Heat-bath dynamics of a solid-on-solid interface between two walls

Each site of an infinite chain has a height from 0 to 2. A configuration's weight has a factor 1/3 for each step of size 1, 1/9 for each step of size 2 and 2 for each site of height 0. At rate 1 each site is redrawn given all the others. Bound the generator's gap Δ in equilibrium.

All bounds are rounded outwards (lower ones down, upper ones up). The percentage width comes from the printed bounds.

Minus the generator is H = Σhᵢ, with projectors hᵢ = 1 − (conditional average over site i). In each context, with a dot for that site, the odds of 0:1:2 are
162:9:1 in 0·0
18:9:1 in 0·1 1·0
2:1:1 in 0·2 2·0
2:9:1 in 1·1
2:9:9 in 1·2 2·1
2:9:81 in 2·2

Path coupling gives Δ ≥ κ if a one-site difference between two copies always heals faster, by κ, than it spreads. The difference heals at rate 1, and spreads at the total variation by which it shifts a neighbour's law. When the site beyond is 0, 1, 2, that is:
difference | either side | worst total
0/1 | 90/301, 10/21, 2/5 | 20/21
0/2 | 19/43, 19/35, 29/46 | 29/23
1/2 | 3/14, 11/30, 99/230 | 99/115
So κ = 1 − 29/23 = −6/23, which fails.

On 2 free sites (in parentheses) between fixed ones, the slowest blocks of H are
1(00,01,02,10,11,12,20,21,22)2 (and 1 more with this spectrum): eigenvalues 0, 0.487, 0.681, 1.32, 1.51, …
2(00,01,02,10,11,12,20,21,22)2: [[460,−115,−115,−115,0,0,−115,0,0], [−230,759,−115,0,−207,0,0,−207,0], [−230,−115,795,0,0,−45,0,0,−405], [−230,0,0,759,−207,−207,−115,0,0], [0,−46,0,−46,506,−207,0,−207,0], [0,0,−10,−46,−207,668,0,0,−405], [−230,0,0,−115,0,0,795,−45,−405], [0,−46,0,0,−207,0,−10,668,−405], [0,0,−10,0,0,−45,−10,−45,110]]/460, characteristic polynomial x(x − 2)⁴(230x² − 269x + 75)(230x² − 651x + 457), eigenvalues 0, 0.459, 0.711, 1.29, 1.54, …

A short certificate, checked exactly, is M = {h₁,h₂} + ΣᵢΣ_P aᵢ(P) Pᵢ ≥ 0, where h = ΣP, with one projector P for each context:
context | a₁, a₂ | 1 − Σa
0·0, 1·1, 2·2 | 0.5, 0.46 | 0.04
0·1, 1·2 | 0.4, 0.56 | 0.04
0·2 | 0.25, 0.71 | 0.04
1·0 | 0.6, 0.36 | 0.04
2·0 | 0.7, 0.26 | 0.04
2·1 | 0.55, 0.41 | 0.04
The anticommutators have total weight 1 at distance 1, as in H², and farther terms commute and have products ≥ 0. So the translates of M add up to at most H² − 0.04H, and Δ ≥ 0.04.

The transfer matrix on 0, 1, 2 is [[18,3,1], [6,9,3], [2,3,9]]/9. From 81x³ − 324x² + 376x − 128 = 0 its top eigenvalue is 2.247, with left vector (1, 0.3134, 0.1728) and right (1, 0.6268, 0.3457). Unrounded, these give P(00) = 0.7084, P(01) = 0.0740, P(02) = 0.0136, P(10) = 0.0740, P(11) = 0.0696, P(12) = 0.0128, P(20) = 0.0136, P(21) = 0.0128, P(22) = 0.0212.

Upper bounds. A test function Σₓe^(ikx)uₓ gives Δ ≤ f/S, its Dirichlet form over its variance, per site. Below, [w] is 1 where the string w occurs and 0 elsewhere. For u = height at k = 0, f sums probability × rate × |change|² over one direction of each move that contributes: 0(1→0)0 0.0350 × 81/86 × 1; 0(1→0)1 0.0329 × 9/14 × 1; 0(1→0)2 0.00605 × 1/2 × 1; 0(2→0)0 0.00389 × 81/86 × 4; 0(2→0)1 0.00366 × 9/14 × 4; 0(2→0)2 0.00605 × 1/2 × 4; 0(2→1)0 0.00389 × 9/172 × 1; 0(2→1)1 0.00366 × 9/28 × 1; 0(2→1)2 0.00605 × 1/4 × 1; 1(1→0)0 0.0329 × 9/14 × 1; 1(1→0)1 0.0310 × 1/6 × 1; 1(1→0)2 0.00569 × 1/10 × 1; 1(2→0)0 0.00366 × 9/14 × 4; 1(2→0)1 0.00344 × 1/6 × 4; 1(2→0)2 0.00569 × 1/10 × 4; 1(2→1)0 0.00366 × 9/28 × 1; 1(2→1)1 0.00344 × 3/4 × 1; 1(2→1)2 0.00569 × 9/20 × 1; 2(1→0)0 0.00605 × 1/2 × 1; 2(1→0)1 0.00569 × 1/10 × 1; 2(1→0)2 0.00105 × 1/46 × 1; 2(2→0)0 0.00605 × 1/2 × 4; 2(2→0)1 0.00569 × 1/10 × 4; 2(2→0)2 0.00942 × 1/46 × 4; 2(2→1)0 0.00605 × 1/4 × 1; 2(2→1)1 0.00569 × 9/20 × 1; 2(2→1)2 0.00942 × 9/92 × 1. S is the Fourier sum of the covariances at all distances, and both come from unrounded values. The best few distinct bounds from each length of string, with k the best multiple of π/2 or π/3 for each u:
u | mean | covariance at distance 0, 1, … | k | S | f | Δ ≤
height | 0.252 | 0.283, 0.142, 0.0714 | 0 | 0.855 | 0.167 | 0.196
[0] | 0.796 | 0.162, 0.0747, 0.0357 | 0 | 0.453 | 0.104 | 0.230
[2] | 0.0476 | 0.0453, 0.0189, 0.00843 | 0 | 0.1154 | 0.03055 | 0.265
[0] − [1] | 0.640 | 0.543, 0.221, 0.0966 | 0 | 1.35 | 0.381 | 0.283
[00] | 0.708 | 0.207, 0.129, 0.0592 | 0 | 0.694 | 0.206 | 0.297
[22] | 0.0212 | 0.0207, 0.00897, 0.00374 | 0 | 0.0525 | 0.0198 | 0.378
[000] | 0.630 | 0.233, 0.164, 0.102 | 0 | 0.946 | 0.343 | 0.363
[222] | 0.00942 | 0.00933, 0.00410, 0.00178 | 0 | 0.0238 | 0.0114 | 0.479
Optimizing u on 2, 3, 4, 5 sites (6, 18, 54, 162 parameters, 0.1 s) gives Δ ≤ 0.192, 0.187, 0.185, 0.184 at k = 0.

Lower bounds. Let εₘ be the least nonzero level of m consecutive terms with the worst fixed boundary. Terms more than 1 apart commute, so their products are ≥ 0, and ‖h‖ ≤ 1. Squaring the block and adding its translates, as Knabe did, then gives Δ ≥ (mεₘ − 1)/(m − 1), which no length below makes positive. Gosset and Mozgunov's weights j(m + 1 − j) on the terms give (35/32)(ε₅ − 1/7) at m = 5. More flexibly, a semidefinite program makes Σᵢⱼhᵢhⱼ/(m − |i − j|) − γΣhᵢ/m + Y⊗1 − 1⊗Y ≥ 0 on the block, where Y acts on the excited states of m − 1 terms, within each class of strings that they connect. Over all translates Y cancels and only distant products are missing, so H² ≥ γH and Δ ≥ γ.
m | largest matrix | εₘ ≥ | that boundary | Gosset–Mozgunov | unknowns in Y | γ | seconds
2 | 9 | 0.4587 | 2…2 | none | 27 | 0.0520 | 0.05
3 | 27 | 0.2728 | 2…2 | none | 324 | 0.0953 | 0.1
4 | 81 | 0.1983 | 2…2 | none | 3159 | 0.128 | 7
5 | 243 | 0.1665 | 2…2 | 0.0258 | – | not run | 0.2

What mattered at m = 3. Each version of that inequality is limited by a worst block state (uncertified), whose products at distance 0, 1, … add up to about the best γ, in units of its energy. With Y = 0 it has 25, 50, 25% of its energy on successive terms, whereas Y forces equal shares.
version | % of its energy in the leading contexts | products by distance | γ
Y = 0 | 2·2: 30, 1·2: 16, 2·1: 16, 0·2: 15, the rest: 23 | 1.000, −1.091, 0.003 | none
no products beyond distance 1 | 1·2: 17, 2·1: 17, 2·2: 16, 0·2: 14, the rest: 36 | 1.0000, −0.9417 | 0.0583
full | 0·2: 16, 2·0: 16, 1·2: 14, 2·1: 14, the rest: 40 | 1.0000, −0.9207, 0.0160 | 0.0953

So 0.128 ≤ Δ ≤ 0.184, a width of 30% of the upper bound.